Casimir bounds for Fe₁₂ as a 12-site fragment of the square lattice

Sites 1, 4, 6, 11 are Fe²⁺ (s = 2); sites 2, 3, 5, 7, 8, 9, 10, 12 are Fe³⁺ (s = 5/2). H = Σ J Sᵢ·Sⱼ over 16 bonds (model values, cm⁻¹):
J = 60 on 2–3, 3–7, 5–9, 7–8, 9–10, 10–12
J = 20 on 1–2, 1–5, 2–6, 3–4, 4–8, 5–6, 6–7, 6–10, 9–11, 11–12
Bound E₀, the lowest of its 1.0×10⁹ energies, by splitting H into solvable pieces.

Bounds are rounded outwards (lower ones down, upper ones up). Gaps, the slack and its shares come from the printed numbers.

If H is a sum of pieces, E₀ is at least the sum of their lowest eigenvalues. S(A) sums the spins on the sites A, so S(A)² = Σ s(s+1) + 2Σ Sᵢ·Sⱼ. Two such spins of sizes a and b, coupled to c (written a ⊗ b → c), have S(A)·S(B) = [c(c+1) − a(a+1) − b(b+1)]/2. Images are under (2 5)(3 9)(4 11)(7 10)(8 12).

Minimizing each bond, E₀ ≥ −10×20×2×(5/2 + 1) − 6×60×(5/2)×(5/2 + 1) = −4550. That would need S₆·S(2,5,7,10) = −4×7 = −28, below its minimum −22.

A star is a site with some of its neighbours. A linear program shares the couplings among stars:
  20 S₂·S(1,3,6) ≥ −20×(5/2)×(13/2 + 1) = −375; likewise S₅·S(1,6,9)
  20 S₇·S(3,6,8) ≥ −20×(5/2)×(7 + 1) = −400; likewise S₁₀·S(6,9,12)
  20 S₃·S(2,4) ≥ −20×(5/2)×(9/2 + 1) = −275; likewise S₉·S(5,11)
  20 S₃·S(2,7) ≥ −20×(5/2)×(5 + 1) = −300; likewise S₉·S(5,10)
  20 S₇·S(3,8) ≥ −20×(5/2)×(5 + 1) = −300; likewise S₁₀·S(9,12)
  20 S₈·S(4,7) ≥ −20×(5/2)×(9/2 + 1) = −275; likewise S₁₂·S(10,11)
Pairs in several pieces get their full J: 3×20 = 60 on 2–3, 3–7, 7–8 (and pairs equivalent by symmetry). So E₀ ≥ −2×375 − 2×400 − 2×275 − 2×300 − 2×300 − 2×275 = −3850. Bicliques such as S(1,6)·S(2,5) gain nothing.

Any state's mean energy bounds E₀ from above. A collinear state with 2, 4, 5, 7, 10, 11 down satisfies every bond and gives −6×375 − 10×100 = −3250. In a coupled state Sᵢ acts as gᵢS(A) (projection theorem), with g = 1 at first. Joining A to B adds the energy K times the product S(A)·S(B), where K = Σ J gᵢgⱼ over the bonds between them:
  Align S(1,6) to 4: g = 1/2.
  Align S(2,4,7) to 7: g = 2/7 for s = 2 and 5/14 for s = 5/2.
  Align S(3,8) to 5: g = 1/2.
  Align S(5,10,11) to 7: g = 2/7 for s = 2 and 5/14 for s = 5/2.
  Align S(9,12) to 5: g = 1/2.
  S(5,10,11) with S(9,12), 7 ⊗ 5 → 2: product (6 − 56 − 30)/2 = −40, K = 3×60×(5/14)×(1/2) + 2×20×(2/7)×(1/2) = 265/7, energy −10600/7; g scales by (56 − 40)/6 = 8/3 and −5/3.
  S(1,6) with S(5,9,10,11,12), 4 ⊗ 2 → 2: product (6 − 20 − 6)/2 = −10, K = 3×20×(1/2)×(20/21) = 200/7, energy −2000/7; g scales by (20 − 10)/6 = 5/3 and −2/3.
  S(1,5,6,9,10,11,12) with S(3,8), 2 ⊗ 5 → 7: product (56 − 6 − 30)/2 = 10, K = 0, energy 0; g scales by (6 + 10)/56 = 2/7 and 5/7.
  S(1,3,5,6,8…12) with S(2,4,7), 7 ⊗ 7 → 0: product (0 − 56 − 56)/2 = −56, K = 3×20×(5/21)×(5/14) + 3×60×(5/14)×(5/14) + 2×20×(2/7)×(5/14) = 225/7, energy −1800.
So E₀ ≤ −10600/7 − 2000/7 − 1800 = −3600, with S = 0.

method | certified E₀ | relative gap to −3694.8
16 bonds | ≥ −4550.0 | 23%
+ 40 stars | ≥ −3850.0 | 4.2%
+ 5 bicliques | ≥ −3850.0 | 4.2%
+ mixtures of S(A)², S(B)², S(A)·S(B) on pairs, ≤ 6 connected sites, stars or bicliques (0.4 s) | ≥ −3850.0 | 4.2%
SDP, ⟨O†O⟩ ≥ 0 for O linear in the spins (36 moments, <0.1 s) | ≥ −4599.2 | 24%
SDP, O quadratic (1167 moments, 1 s) | ≥ −3699.4 | 0.12%
collinear | ≤ −3250.0 | 12%
coupled | ≤ −3600.0 | 2.6%
matrix-product state (80 multiplets kept, S = 0, 1 s) | ≤ −3694.8 | 0

Uncertified ⟨Sᵢ·Sⱼ⟩, averaged over images, in the matrix-product state (coupled state in brackets): −5.49 (−4.76) on 1–2, −7.34 (−7.14) on 2–3, −5.31 (−4.76) on 2–6, −5.34 (−5.71) on 3–4, −6.98 (−7.14) on 3–7, −5.90 (−5.71) on 4–8, −4.90 (−4.76) on 6–7, −7.50 (−7.14) on 7–8. The last split's slack, −3694.8 + 3850 = 155.2, divides among its pieces by how far their means in that state (from unrounded correlations) exceed their minima:
piece | mean | minimum | share with images
20 S₃·S(2,4) | −253.5 | −275 | 28%
20 S₃·S(2,7) | −286.3 | −300 | 18%
20 S₇·S(3,6,8) | −387.5 | −400 | 16%
20 S₂·S(1,3,6) | −362.7 | −375 | 16%
20 S₇·S(3,8) | −289.6 | −300 | 13%
20 S₈·S(4,7) | −268.0 | −275 | 9%